Weighted clusters for the transverse-field Ising ferromagnet on the quartz net, h = 2.5

Spins 1/2 with Pauli matrices X, Y, Z sit on the infinite quartz net (a chiral four-coordinated net). Its 3D cell has three sites (A1 to A3), and A2(−1,−1,0) is A2 shifted by (−1,−1,0) cells. Each cell's six bonds are equivalent, with J = −1: A1–A2, A1–A2(−1,−1,0), A1–A3(0,0,1), A1–A3(0,−1,1), A2–A3, A2–A3(1,0,0).
H = Σ J ZᵢZⱼ − h Σ Xᵢ counts each bond once, with h = 2.5. Bound the ground-state energy per site, e.

Bounds are rounded outwards (lower ones down, upper ones up). Unless stated otherwise, gaps and percentages come from the printed numbers.

Let z be the mean of ⟨ZZ⟩ over the bonds and x that of ⟨X⟩ over the sites. Then e = −2z − 2.5 x. A site's X term anticommutes with its half of its bonds, of norm 2. Their squares add, so e ≥ −√(2.5² + 2²) ≥ −3.2016.

Any state bounds e from above. These repeat a unit along the given cell vectors, perhaps with commuting or disjoint gates on top, so that interval arithmetic can evaluate them on the infinite lattice.
optimized unit | repeated by | e ≤
three unentangled spins | (1,0,0) (0,1,0) (0,0,1) | −2.7812
three spins with 6 commuting gates exp(−iθSᶻSᶻ), one a bond, in local axes | (1,0,0) (0,1,0) (0,0,1) | −2.8071
one 15-site cluster | (1,2,0) (1,0,1) (1,−1,−1) | −2.7965
one 15-site cluster joined by three 4-site and one 2-site gate | (2,2,−1) (1,0,1) (0,1,1) | −2.8067

For Anderson's cluster bound, spread one cell's total couplings, −6 for z and −7.5 for x, over the matching terms in a cluster, to make an operator W. Averaged over its symmetry copies, ⟨W⟩ = 3e in the ground state, so e ≥ λ/3 for its lowest eigenvalue λ. The weights can be tuned, and other terms added with weights that cancel over equivalent places, since neither changes that average. These are six of 46 clusters tried with tuned weights, each the best trade-off of bound and simplicity in its size range, except V, picked as a weaker contrast:
I, A1 with its four neighbours: A1, A2, A3(0,0,1), A2(−1,−1,0), A3(0,−1,1)
II, A1 with its four neighbours and two further sites: A1, A2(−1,−1,0), A2, A3(0,−1,1), A3(0,0,1), A2(−1,−1,1), A2(0,0,1)
III, a bond with its six neighbours: A1, A2, A3, A3(0,0,1), A1(1,1,0), A2(−1,−1,0), A3(1,0,0), A3(0,−1,1)
IV, a bond with its six neighbours and two further sites: A1, A2, A3, A3(0,0,1), A1(1,1,0), A2(−1,−1,0), A3(1,0,0), A3(0,−1,1), A3(0,−1,0), A3(1,0,1)
V, a hexagon with four of its twelve neighbours: A1, A2, A3, A2(−1,0,0), A1(0,1,0), A3(0,0,1), A1(−1,0,0), A2(0,1,0), A1(1,1,0), A2(−1,−1,0)
VI, A1 with its four neighbours and eight further sites: A1, A2, A3(0,0,1), A2(−1,−1,0), A3(0,−1,1), A3, A2(0,0,1), A3(0,−1,0), A2(−1,−1,1), A1(0,1,0), A1(0,−1,0), A1(1,1,0), A1(−1,−1,0)

The table has certified lower bounds on e, with the number of free weights in brackets. The gap is from a row's best bound to the best trial state's energy, relative to that energy's magnitude, 2.8071.
cluster | sites | bonds | equal weights | tuned weights | added pair terms | added three-site terms | gap | seconds
I | 5 | 4 | −3.0392 | −2.9001 (1) | none free | none free | 3.3% | <0.1
II | 7 | 6 | −3.0068 | −2.8744 (5) | −2.8648 (18) | −2.8647 (55) | 2.1% | 0.6
III | 8 | 7 | −3.0131 | −2.8577 (6) | −2.8478 (21) | −2.8478 (69) | 1.4% | 0.8
IV | 10 | 9 | −2.9976 | −2.8483 (8) | −2.8349 (43) | −2.8342 (193) | 0.97% | 47
V | 10 | 10 | −2.9541 | −2.8688 (4) | −2.8567 (17) | −2.8561 (60) | 1.7% | 7
VI | 13 | 12 | −2.9893 | −2.8399 (5) | −2.8293 (27) | not run | 0.79% | 17
On VI, tuned weights close 82% of the gap from −2.9893 and added pair terms 5.8%. The 8 sites of III beat the 10 of V by 0.0083.

Number the sites of IV from 1 to 10. Each row's terms share its weight evenly.
for | terms | equal weight | mean in a ground state of that W | tuned weight
z | 1–2 | −2/3 | 0.667 | −1.6
z | 1–4, 2–3 | −4/3 | 0.533 | −1.3
z | 1–6, 2–5 | −4/3 | 0.582 | −1.5
z | 1–8, 2–7 | −4/3 | 0.533 | −1.3
z | 5–10, 6–9 | −4/3 | 0.473 | −0.3
x | 1, 2 | −1.5 | 0.544 | −5
x | 3, 4 | −1.5 | 0.832 | −0.7
x | 5, 6 | −1.5 | 0.735 | −1
x | 7, 8 | −1.5 | 0.832 | −0.7
x | 9, 10 | −1.5 | 0.869 | −0.1
Equal weights let x be 0.544 on site 1 but 0.869 on the equivalent site 9. Tuning gives these two terms the weights −2.5 and −0.050, and both means become 0.740 in a mixture of the tuned W's lowest states. With these rounded weights, interval Cholesky factorization proves W ≥ −8.5459, so e ≥ −2.8487. The table's −2.8483 comes from a separate certificate, with the weights tuned to seven decimals.

That optimum still tells apart operators that the lattice makes equivalent. Added terms equalize the sets (a), (b) and (c) in turn, each the best of up to four tried, using five of the 35 further free weights.
set | added terms | mean just before its turn | weight
(a) | Y₁Y₅, Y₂Y₆ | −0.026 | 0.13
(a) | Y₃Y₇, Y₄Y₈ | −0.103 | −0.11
(a) | Y₄Y₁₀, Y₃Y₉ | −0.051 | −0.02
(b) | Z₁Z₃, Z₂Z₄ | 0.447 | 0.01
(b) | Z₁Z₉, Z₂Z₁₀ | 0.421 | −0.33
(b) | Z₅Z₇, Z₆Z₈ | 0.491 | 0.32
(c) | Z₁Z₇, Z₂Z₈ | 0.459 | −0.26
(c) | Z₃Z₅, Z₄Z₆ | 0.505 | 0.26
The ten earlier weights are now −1.5, −1.47, −1.53, −1.47, −0.03, −5.55, −0.6, −0.44, −0.74, −0.17. With this rounding, W ≥ −8.5216, so e ≥ −2.8406, a gain of 0.0081. With unrounded weights, the three steps bring 21%, 51% and 27% of the gain (99% in all, owing to rounding). The table's −2.8349 comes from a separate certificate, with all 43 free weights tuned to seven decimals.

The best lower bound is the table's entry for VI with added pair terms, whose certificate isn't printed. So −2.8293 ≤ e ≤ −2.8071, which is 0.0259 to 0.0481 below the unentangled state's −2.7812. Quantum Monte Carlo on 1152 sites at temperature 1/10 gives an uncertified −2.8090 ± 0.0005, 91% of the way from the lower bound to the upper.
uncertified mean | optimum of cluster VI | best trial state | difference × coefficient in e
z | 0.5109 | 0.5693 | −0.1168
x | 0.7230 | 0.6674 | 0.1390
The last column adds up to 0.0222, which is cluster VI's gap.

Retuning cluster IV, without added terms, at other values of h gives these bounds, beside its uncertified means:
h | e ≥ | z | x
1 | −2.1261 | 0.94 | 0.25
1.5 | −2.2873 | 0.85 | 0.39
2 | −2.5230 | 0.70 | 0.56
3 | −3.2516 | 0.34 | 0.86
3.5 | −3.6972 | 0.25 | 0.92
4.5 | −4.6392 | 0.16 | 0.96
Used as a trial state at another h, the original ground state has energy e + (−x)(h − 2.5), which can't be below that row's bound. Since e ≤ −2.8071, h = 3 gives x ≤ (−3.2516 + 2.8071)/(−0.5) ≤ 0.889 and h = 2 gives x ≥ (−2.5230 + 2.8071)/0.5 ≥ 0.568.